Cutting a 16-site piece of the square lattice into fragments: lower bounds in the Hubbard model

The sites, with one orbital each, lie on a square grid:

     1   2
     3   4
 5   6   7   8   9
10  11      12  13  14
                15  16

The 20 nearest-neighbour bonds are 1–2, 3–4, 5–6–7–8–9, 10–11, 12–13–14, 15–16, 1–3, 2–4, 3–6, 4–7, 5–10, 6–11, 8–12, 9–13, 13–15 and 14–16. The Hamiltonian is H = −t Σ hᵢⱼ + U Σ nᵢ↑nᵢ↓, where hᵢⱼ = Σσ (c†ᵢσ cⱼσ + h.c.) hops along a bond. Here t = 1 and U = 8, so energies are in units of t.

We bound E₀, the lowest energy of this finite lattice model with 15 electrons, using interacting pieces of at most six sites.

Bounds are rounded outwards (lower ones down, upper ones up), unless marked “about”. Gaps and percentages come from the printed numbers.

From above, the best determinant found gives −5.871 and a matrix-product state of bond dimension 200 gives E₀ ≤ −7.583, with a hopping energy of −11.8. For a lower bound, put xᵢ = nᵢ − 1 and qᵢ = xᵢ²/2. Since Σxᵢ = −1, the on-site terms equal 8Σqᵢ − 4, and any multiple μ(Σxᵢ + 1) can be subtracted. If H is cut into pieces, E₀ is at least the sum of their lowest eigenvalues, each taken over all electron numbers N and spins S (Anderson's bound).

Start with the bonds. Each term is shared equally among those of the 20 pieces that contain it. Here μ = −3.6, which leaves a constant of −0.4. Like pieces share a row.

piece | how many | N, S | energy ≥
−h₁₂ + 4(q₁ + q₂) + 1.8(x₁ + x₂) | 5 | 2, 0 | −0.829
−h₁₃ + 4q₁ + (8/3)q₃ + 1.8x₁ + 1.2x₃ | 4 | 2, 0 | −0.953
−h₃₄ + (8/3)(q₃ + q₄) + 1.2(x₃ + x₄) | 3 | 2, 0 | −1.071
−h₃₆ + (8/3)q₃ + 2q₆ + 1.2x₃ + 0.9x₆ | 2 | 2, 0 | −1.156
−h₅₆ + 4q₅ + 2q₆ + 1.8x₅ + 0.9x₆ | 6 | 2, 0 | −1.042

So E₀ ≥ −0.4 − 5×0.829 − 4×0.953 − 3×1.071 − 2×1.156 − 6×1.042 = −20.134. The pieces' ground states disagree: ⟨q₅⟩ is 0.073 in {5, 10} but 0.111 in {5, 6} (the symmetry-averaged trial state has 0.043). Moving a little of a term to the piece where it contributes the higher energy raises the sum.

The next table tunes the shares, then adds a free-electron piece that spans the whole graph (its minimum is −Σ|one-electron levels|), and then lets overlapping pieces trade terms Sᵢ·Sⱼ, xᵢxⱼ and longer hops that cancel in the sum. Each entry has its own tuned μ. A linking piece is a bond that those rings miss, with its neighbours if that makes at most six.

pieces | how many | sites in each | equal | tuned | free piece | trades | gap/hopping energy | seconds
bonds | 20 | 2 | −20.08 | −19.98 | −15.72 | −15.72 | 69% | 1.4
stars (a site and its neighbours) | 16 | 3–5 | −12.17 | −10.42 | −10.42 | −10.30 | 23% | 3.7
connected triples | 34 | 3 | −13.95 | −12.90 | −12.75 | −12.40 | 41% | 7.4
squares with linking pieces | 6 | 4–6 | −10.14 | −9.50 | −9.50 | −9.40 | 15% | 6.6
connected sets of four | 52 | 4 | −13.44 | −9.51 | −9.51 | −9.22 | 14% | 35
fused squares (joined in pairs where they share a bond) with linking pieces | 5 | 4–6 | −9.51 | −8.97 | −8.97 | −8.88 | 11% | 8.4

For the fused squares with linking pieces, the three steps remove 28%, 0% and 5% of the equal shares' gap. The connected sets of four end above the squares with linking pieces, although the latter have up to six sites. Without the free piece, the tuned bonds do worse than simply dropping U, which gives about −19.57.

Here is a whole certificate on the fused squares with linking pieces, with the shares from the column “tuned” rounded. Here μ = −2.7, which leaves a constant of −1.3. A piece's slack is its mean in the trial state less its bound.

piece | copies | N, S | energy ≥ | slack
−(h₁₂ + h₁₃ + h₂₄ + h₃₄ + h₃₆) − 0.6(h₄₇ + h₆₇) + 8(q₁ + q₂ + q₃) + 7.1q₄ + 4q₆ + 2.9q₇ + 2.7(x₁ + x₂ + x₃) + 2.4x₄ + 1.1x₆ + 0.9x₇ | 1 | 6, 0 | −2.141 | 0.349
−0.4(h₄₇ + h₆₇) − h₇₈ − 0.3(h₈₉ + h₈,₁₂) + 0.9q₄ + 0.7q₆ + 5.1q₇ + 5.6q₈ + 1.1(q₉ + q₁₂) + 0.3(x₄ + x₉ + x₁₂) + 0.1x₆ + 1.8x₇ + 1.7x₈ | 1 | 6, 0 | −1.036 | 0.277
−(h₅₆ + h₅,₁₀ + h₆,₁₁ + h₁₀,₁₁) + 8(q₅ + q₁₀ + q₁₁) + 3.3q₆ + 2.7(x₅ + x₁₀ + x₁₁) + 1.5x₆ | 1 | 3, 1/2 | −1.595 | 0.218
−0.7(h₈₉ + h₈,₁₂) − (h₉,₁₃ + h₁₂,₁₃) + 2.4q₈ + 6.9(q₉ + q₁₂) + 4.5q₁₃ + x₈ + 2.4(x₉ + x₁₂) + 1.2x₁₃ | 1 | 4, 0 | −1.434 | 0.391
−(h₁₃,₁₄ + h₁₃,₁₅ + h₁₄,₁₆ + h₁₅,₁₆) + 3.5q₁₃ + 8(q₁₄ + q₁₅ + q₁₆) + 1.5x₁₃ + 2.7(x₁₄ + x₁₅ + x₁₆) | 1 | 3, 1/2 | −1.535 | 0.222

So E₀ ≥ −1.3 − 2.141 − 1.036 − 1.595 − 1.434 − 1.535 = −9.041. The slacks add up to 1.457, which is this certificate's gap up to rounding, and 27% of that lies in the piece on {8, 9, 12, 13}. The best entry in the table of all the cuts gives −8.88 ≤ E₀ ≤ −7.583.